Lehmann's bounds on two ¹A₁g levels of H₇⁵⁺ (centred octahedron, R = 2 bohr)

Two electrons move in the continuum around fixed nuclei: H(2) and H(3) are the poles of a regular octahedron and H(4), H(5), H(6) and H(7) go round its equator, all at a distance R from H(1) at its centre, where R = 2. In atomic units Ĥ = h₁ + h₂ + 1/r₁₂, with h = −∇²/2 − 1/r_H(1) − 1/r_H(2) − 1/r_H(3) − 1/r_H(4) − 1/r_H(5) − 1/r_H(6) − 1/r_H(7). Energies omit the nuclear repulsion, 6·1/2 + 12·1/2.828 + 3·1/4 ≈ 7.993. The point group is Oh, with H(1) at (0, 0, 0) and H(2) at (0, 2.00, 0) and the others placed by symmetry. In the sector ¹A₁g (totally symmetric), the levels are E₀ ≤ E₁ ≤ …, with each multiplet counted once. Enclose the lowest few together.

Energy bounds are rounded outwards (lower ones and ρ down, upper ones up), and certified gaps are rounded up. The height above E₀ and its percentage come from the printed bounds.

The states of h below −1.47 are counted by the eigenvalues above 1 of its Birman–Schwinger kernel. Expanding that in 980 Sturmians, with a bound on the rest, shows that eigenvalue number 17 is at most 0.973, so there are only 16: 2×a₁g + 3×t₁u + eg + t₂g. Gaussian orbitals |i⟩ approximate those, and a₁g + t₂g + t₁u more, marked °, allow for correlation. Bounds on their residuals prove h ≥ Σ eᵢ|i⟩⟨i| − 1.47(1 − P), where P projects on all 23. These are the main ones used below, with their radius about the centre of charge, their mean inverse distance from each kind of centre (which shows where they sit) and their e:

orbital | √⟨r²⟩ | ⟨1/r_H(1)⟩ | ⟨1/r_H(2)⟩ | e
1a₁g | 1.36 | 1.15 | 0.50 | −3.452
1t₁u | 2.01 | 0.59 | 0.50 | −2.683
1eg | 2.31 | 0.49 | 0.52 | −2.287
2a₁g | 2.30 | 0.86 | 0.45 | −2.254
2t₁u | 2.9 | 0.48 | 0.40 | −1.570
3a₁g° | 2.8 | 0.87 | 0.44 | −1.336

Without repulsion a configuration has its bare energy, the sum of its e. A state with an electron outside P is only known to lie above −3.452 − 1.47 = −4.922, a ceiling on every bound from these orbitals. Bazley's projection restores part of the repulsion: by Cauchy–Schwarz, 1/r₁₂ is at least the operator that is (Q r₁₂ Q)⁻¹ on a set Q of configurations and 0 elsewhere, so that replacement lowers every level.

Alone in Q, a configuration is lifted by 1/⟨r₁₂⟩, which is less than its true ⟨1/r₁₂⟩, while the others stay at their bare energies. The lowest few are:

sector | configuration | bare | ⟨r₁₂⟩ | bare + 1/⟨r₁₂⟩ | ⟨1/r₁₂⟩
¹A₁g | (1a₁g)² | −3.452 − 3.452 = −6.904 | 1.752 | −6.33 | 0.748
¹A₁g | 1a₁g 2a₁g | −3.452 − 2.254 = −5.706 | 2.355 | −5.28 | 0.661
¹A₁g | (1t₁u)² | −2.683 − 2.683 = −5.366 | 2.519 | −4.97 | 0.594
¹A₁g | 1a₁g 3a₁g° | −3.452 − 1.336 = −4.788 | 2.817 | −4.43 | 0.551
¹A₁g | (1eg)² | −2.287 − 2.287 = −4.574 | 2.950 | −4.24 | 0.512
¹A₁g | (2a₁g)² | −2.254 − 2.254 = −4.508 | 2.983 | −4.17 | 0.459
¹A₁g | 1t₁u 2t₁u | −2.683 − 1.570 = −4.253 | 3.083 | −3.93 | 0.516

That projection supplies a ρ ≤ Eₙ. Take the lowest n Ritz functions ψ of K correlated Gaussians, with upper bounds λ and residuals r = (Ĥ − λ)ψ. If their matrix of (Ĥ − x)(Ĥ − ρ) has k negative eigenvalues, then at least k levels lie between x and ρ, so Eₙ₋ₖ > x. That is Lehmann's bound. Even with half its kinetic energy, h is certified to stay above −4.2. So with T the electrons' kinetic energy and any s > 0, Ĥ + c ≥ (T + s)/2 for c = 8.4 + s/2. Dividing the product by Ĥ + c gives a weighted bound, in which (ρ + c)μ takes the place of ‖r‖² when x is near λ, for a certified μ ≥ 2⟨r|(T + s)⁻¹|r⟩. For comparison, "one by one" estimates the gap from applying that to single functions from the top down, each taking as its ρ the better of the result for the level above and Bazley's bound on it.

¹A₁g has 3·4/2 (a₁g⊗a₁g) + 4·5/2 (t₁u⊗t₁u) + 1·2/2 (eg⊗eg) + 2·3/2 (t₂g⊗t₂g) = 20 configurations. With Q made from the lowest orbitals:

orbitals | size of Q | E₀ ≥ | E₁ ≥ | E₂ ≥
1 | 1 | −6.334 | −5.706 | −5.366
4 | 2 | −6.314 | −5.706 | −4.942
6 | 3 | −6.313 | −5.706 | −4.925
7 | 5 | −6.286 | −5.214 | ceiling
16 | 11 | −6.279 | −5.204 | ceiling
17 | 14 | −6.275 | −5.178 | ceiling
23 | 20 | −6.269 | −5.170 | ceiling

Take n = 2, ρ = −4.922, s = 1 and c = 8.9. In brackets is each Ritz value's gap to its weighted lower bound, with both rounded outwards:

K | λ₀ | λ₁ | seconds
2 | −6.146 (1.904) | −4.980 (1.653) | 0.9
4 | −6.210 (0.365) | −5.068 (1.330) | 2.1
8 | −6.232 (0.081) | −5.102 (0.573) | 6.6
16 | −6.241 (0.018) | −5.114 (0.165) | 19
32 | −6.2431 (0.0025) | −5.117 (0.024) | 63

At K = 32, the certified gaps compare with the estimates from the matrix's diagonal alone:

level | ‖r‖²/(ρ − λ) | unweighted gap | μ(ρ + c)/(ρ − λ) | weighted gap | one by one
E₀ | 0.159/1.3211 ≈ 0.12 | 0.15 | 0.000797·3.978/1.3211 ≈ 0.0024 | 0.0025 | 0.0027
E₁ | 0.178/0.195 ≈ 0.91 | 0.89 | 0.00116·3.978/0.195 ≈ 0.024 | 0.024 | 0.024

level | leading configurations (uncertified) | best enclosure | height above E₀
E₀ | (1a₁g)² 94% | [−6.2456, −6.2431] | —
E₁ | 1a₁g 2a₁g 85% | [−5.141, −5.117] | [1.1021, 1.1286] (±1.2%)